Lehmann's bounds on two ¹E′ levels of Be₃¹⁰⁺ (equilateral triangle, R = 0.8 bohr)

Two electrons move in the continuum around fixed nuclei: Be(1), Be(2) and Be(3) form an equilateral triangle of side R, where R = 0.8. In atomic units Ĥ = h₁ + h₂ + 1/r₁₂, with h = −∇²/2 − 4/r_Be(1) − 4/r_Be(2) − 4/r_Be(3). Energies omit the nuclear repulsion, 3·16/0.8 = 60. The point group is D3h, with Be(1) at (0.46, 0, 0), Be(2) at (−0.23, 0.40, 0) and Be(3) at (−0.23, −0.40, 0). In the sector ¹E′ (transforming like x), the levels are E₀ ≤ E₁ ≤ …, with each multiplet counted once. Enclose the lowest few together.

Energy bounds are rounded outwards (lower ones and ρ down, upper ones up), and certified gaps are rounded up. The height above E₀ and its percentage come from the printed bounds.

The states of h below −6.4 are counted by the eigenvalues above 1 of its Birman–Schwinger kernel. Expanding that in 1518 Sturmians, with a bound on the rest, shows that eigenvalue number 13 is at most 0.933, so there are only 12: 3×a₁′ + 3×e′ + a₂″ + e″. Gaussian orbitals |i⟩ approximate those, and a₂″ + 2×a₁′ + 2×e′ + e″ more, marked °, allow for correlation. Bounds on their residuals prove h ≥ Σ eᵢ|i⟩⟨i| − 6.4(1 − P), where P projects on all 21. These are the main ones used below, with their radius about the centre of charge and their e:

orbital | √⟨r²⟩ | e
1a₁′ | 0.503 | −20.310
1e′ | 0.606 | −16.159
2a₁′ | 1.06 | −8.809
2e′ | 0.93 | −8.533
3e′ | 1.3 | −6.813
4e′° | 1.0 | −3.624

Without repulsion a configuration has its bare energy, the sum of its e. A state with an electron outside P is only known to lie above −20.310 − 6.4 = −26.710, a ceiling on every bound from these orbitals. Bazley's projection restores part of the repulsion: by Cauchy–Schwarz, 1/r₁₂ is at least the operator that is (Q r₁₂ Q)⁻¹ on a set Q of configurations and 0 elsewhere, so that replacement lowers every level.

Alone in Q, a configuration is lifted by 1/⟨r₁₂⟩, which is less than its true ⟨1/r₁₂⟩, while the others stay at their bare energies. The lowest few are:

sector | configuration | bare | ⟨r₁₂⟩ | bare + 1/⟨r₁₂⟩ | ⟨1/r₁₂⟩
¹E′ | 1a₁′ 1e′ | −20.310 − 16.159 = −36.469 | 0.5887 | −34.77 | 2.31
¹E′ | (1e′)² | −16.159 − 16.159 = −32.318 | 0.7841 | −31.04 | 1.75
¹E′ | 1a₁′ 2e′ | −20.310 − 8.533 = −28.843 | 0.9721 | −27.81 | 1.35
¹E′ | 1a₁′ 3e′ | −20.310 − 6.813 = −27.123 | 1.335 | −26.37 | 0.980
¹E′ | 1e′ 2a₁′ | −16.159 − 8.809 = −24.968 | 1.093 | −24.05 | 1.20
¹E′ | 1e′ 2e′ | −16.159 − 8.533 = −24.692 | 1.024 | −23.72 | 1.31
¹E′ | 1a₁′ 4e′° | −20.310 − 3.624 = −23.934 | 1.002 | −22.94 | 1.53

That projection supplies a ρ ≤ Eₙ. Take the lowest n Ritz functions ψ of K correlated Gaussians, with upper bounds λ and residuals r = (Ĥ − λ)ψ. If their matrix of (Ĥ − x)(Ĥ − ρ) has k negative eigenvalues, then at least k levels lie between x and ρ, so Eₙ₋ₖ > x. That is Lehmann's bound. Even with half its kinetic energy, h is certified to stay above −29. So with T the electrons' kinetic energy and any s > 0, Ĥ + c ≥ (T + s)/2 for c = 58 + s/2. Dividing the product by Ĥ + c gives a weighted bound, in which (ρ + c)μ takes the place of ‖r‖² when x is near λ, for a certified μ ≥ 2⟨r|(T + s)⁻¹|r⟩. For comparison, "one by one" estimates the gap from applying that to single functions from the top down, each taking as its ρ the better of the result for the level above and Bazley's bound on it.

¹E′ has 5·5 (a₁′⊗e′) + 5·6/2 (e′⊗e′) + 2·2 (a₂″⊗e″) + 2·3/2 (e″⊗e″) = 47 configurations. With Q made from the lowest orbitals:

orbitals | size of Q | E₀ ≥ | E₁ ≥ | E₂ ≥
3 | 2 | −34.704 | −30.926 | −28.843
5 | 3 | −34.701 | −30.922 | −28.843
8 | 9 | −34.663 | −30.871 | −27.753
12 | 17 | −34.622 | −30.844 | −27.750
16 | 29 | −34.594 | −30.795 | −27.663
21 | 47 | −34.485 | −30.712 | −27.645

Take n = 2, ρ = −27.645, s = 10 and c = 63. In brackets is each Ritz value's gap to its weighted lower bound, with both rounded outwards:

K | λ₀ | λ₁ | seconds
8 | −34.210 (1.313) | −30.405 (3.332) | 0.5
16 | −34.306 (0.351) | −30.533 (0.943) | 1.1
32 | −34.331 (0.067) | −30.563 (0.204) | 2.9
64 | −34.3359 (0.0095) | −30.570 (0.029) | 10
128 | −34.3365 (0.0013) | −30.5717 (0.0034) | 42
256 | −34.33658 (0.00014) | −30.57180 (0.00037) | 180

At K = 256, the certified gaps compare with the estimates from the matrix's diagonal alone:

level | ‖r‖²/(ρ − λ) | unweighted gap | μ(ρ + c)/(ρ − λ) | weighted gap | one by one
E₀ | 1.82/6.69158 ≈ 0.27 | 0.28 | 2.55×10⁻⁵·35.355/6.69158 ≈ 0.00013 | 0.00014 | 0.00022
E₁ | 2.16/2.92680 ≈ 0.74 | 0.74 | 3.04×10⁻⁵·35.355/2.92680 ≈ 0.00037 | 0.00037 | 0.00037

level | leading configurations (uncertified) | best enclosure | height above E₀
E₀ | 1a₁′ 1e′ 97% | [−34.33672, −34.33658] | —
E₁ | (1e′)² 95% | [−30.57217, −30.57180] | [3.76441, 3.76492] (±0.0068%)